Bosons at fillings 1/2, 1 and 4 of the lowest Landau level, with V₀ = 1, V₂ = 0.5 and V₄ = 0.2

Spinless bosons on the infinite plane are confined to the lowest Landau level, with ν particles per flux quantum. A pair with relative angular momentum m costs Vₘ, with V₀ = 1, V₂ = 0.5 and V₄ = 0.2, and all others zero. We bound e, the least energy per particle, in this projected model.

Bounds are rounded outwards: lower ones down, and upper ones (the trial states' energies) up. Gaps and percentages come from the printed numbers.

The guiding centres Rⱼ have a structure factor s = ⟨|Σⱼ exp(ik·Rⱼ)|²⟩/N ≥ 0, averaged over angles and without the mean density's peak. Write x = k² and [f] = ∫s f exp(−x/2) dx. A particle has on average aₘ = 2ν − 2(−1)ᵐ + [Lₘ] ≥ 0 partners of relative angular momentum m, with Laguerre's Lₘ(x). The statistics make aₘ = 0 for odd m. With U = L₀ + 0.5L₂ + 0.2L₄ = 17/10 − (9/5)x + (17/20)x² − (2/15)x³ + (1/120)x⁴, e = ½ΣVₘaₘ = 1.7ν − 1.7 + [U]/2. Since s ≥ 0, any W ≤ U has [W] ≤ [U]. A certificate is a W whose moment the constraints bound from below. Interval arithmetic proves each inequality for all x > 0.

ν = 1/2.
W = −0.561L₁ + 0.051L₂ − 0.272L₃ + 0.015L₄ − 0.063L₅ + 0.009L₇ = −0.821 + 1.467x − 1.116x²/2 + 0.527x³/6 + 0.015x⁴/24 − 0.126x⁵/120 + 0.063x⁶/720 − 0.009x⁷/5040 ≤ U

x | 0.5 | 1 | 2 | 4 | 7.7 | 10 | 15 | 21.8
U | 0.996 | 0.625 | 0.567 | 1.700 | 6.660 | 18.70 | 138 | 867
W | −0.216 | 0.175 | 0.565 | 1.154 | 6.637 | 16.78 | 118 | 861

So [W] = 1.906 + 1.642ν + 0.051a₂ + 0.015a₄, and e ≥ −0.85 + 1.3635 = 0.5135.

ν = 1.
W = −0.51L₁ + 0.04L₂ − 0.26L₃ + 0.01L₄ = −0.72 + 1.17x − 0.68x²/2 + 0.22x³/6 + 0.01x⁴/24 ≤ U

x | 0.5 | 1 | 2 | 4 | 8.7 | 15
U | 0.996 | 0.625 | 0.567 | 1.700 | 10.32 | 138
W | −0.215 | 0.147 | 0.560 | 0.973 | 10.26 | 85.17

So [W] = 1.64 + 1.44ν + 0.04a₂ + 0.01a₄, and e ≥ 1.54.

ν = 4.
W = −0.4L₁ − 0.3L₃ = −0.7 + 1.3x − 0.9x²/2 + 0.3x³/6 ≤ U

x | 0.5 | 1 | 1.9 | 4 | 9.3 | 15
U | 0.996 | 0.625 | 0.543 | 1.700 | 13.57 | 138
W | −0.156 | 0.200 | 0.488 | 0.500 | 12.69 | 86.30

So [W] = 1.4 + 1.4ν, and e ≥ 5.1 + 3.5 = 8.6.

From above, a condensate with one vortex in each cell of area 2π has e = νΣU(G²) exp(−G²/2), over all reciprocal vectors. The triangular lattice's first shells, of six each, have G² = 4π/√3 times 1, 3 and 4, where U = 5.553, 860.6 and 3317. The table sums all shells, unrounded, and its rectangular lattice is the best of 93 shapes tried. Laughlin's 1/p state has aₘ = 0 for m < p, so its energy is at most the largest that the constraints then allow.

State | ν = 1/2 | ν = 1 | ν = 4
triangular vortex lattice | 1.35 | 2.70 | 10.77
square vortex lattice | 1.41 | 2.82 | 11.28
rectangular vortex lattice, sides 1 : √10 | 1.31 | 2.62 | 10.45
Laughlin fluid | 1.39 (1/2) | – | –
domains of Laughlin's 1/2 and a vortex lattice | – | 2.95 (lattice at ν = 5/4) | –

Optimized lower bounds follow, first from the pair constraints up to a given m, and last with one group of them left out.

Constraints | ν = 1/2 | ν = 1 | ν = 4 | Time
m ≤ 4 | 0.37 | 1.55 | 8.93 | 0.02 s
m ≤ 5 | 0.37 | 1.55 | 8.93 | 0.02 s
m ≤ 7 | 0.51 | 1.79 | 9.48 | 0.03 s
m ≤ 11 | 0.52 | 1.80 | 9.50 | 0.04 s
m ≤ 15 | 0.52 | 1.81 | 9.52 | 0.06 s
m ≤ 19 | 0.53 | 1.81 | 9.52 | 0.07 s
m ≤ 19 without the statistics' zeros | 0 | 0 | 5.09 | –
m ≤ 19 without aₘ ≥ 0 | 0.45 | 1.74 | 9.45 | –

With gaps relative to the best trial energy:
At ν = 1/2, 0.53 ≤ e ≤ 1.31 (60%).
At ν = 1, 1.81 ≤ e ≤ 2.62 (31%).
At ν = 4, 9.52 ≤ e ≤ 10.45 (8.9%).

The first amplitudes at the relaxations' optima are uncertified, and 0 means under 0.0005.

m | 0 | 2 | 4 | 6
ν = 1/2: aₘ with pair constraints | 1.06 | 0 | 0.05 | 8.95
in the best trial state | 1.78 | 0.95 | 1.78 | 4.31
ν = 1: aₘ with pair constraints | 3.21 | 0 | 2.07 | 13.38
in the best trial state | 3.56 | 1.90 | 3.56 | 8.63
ν = 4: aₘ with pair constraints | 16.33 | 0 | 13.61 | 38.93
in the best trial state | 14.23 | 7.60 | 14.25 | 34.51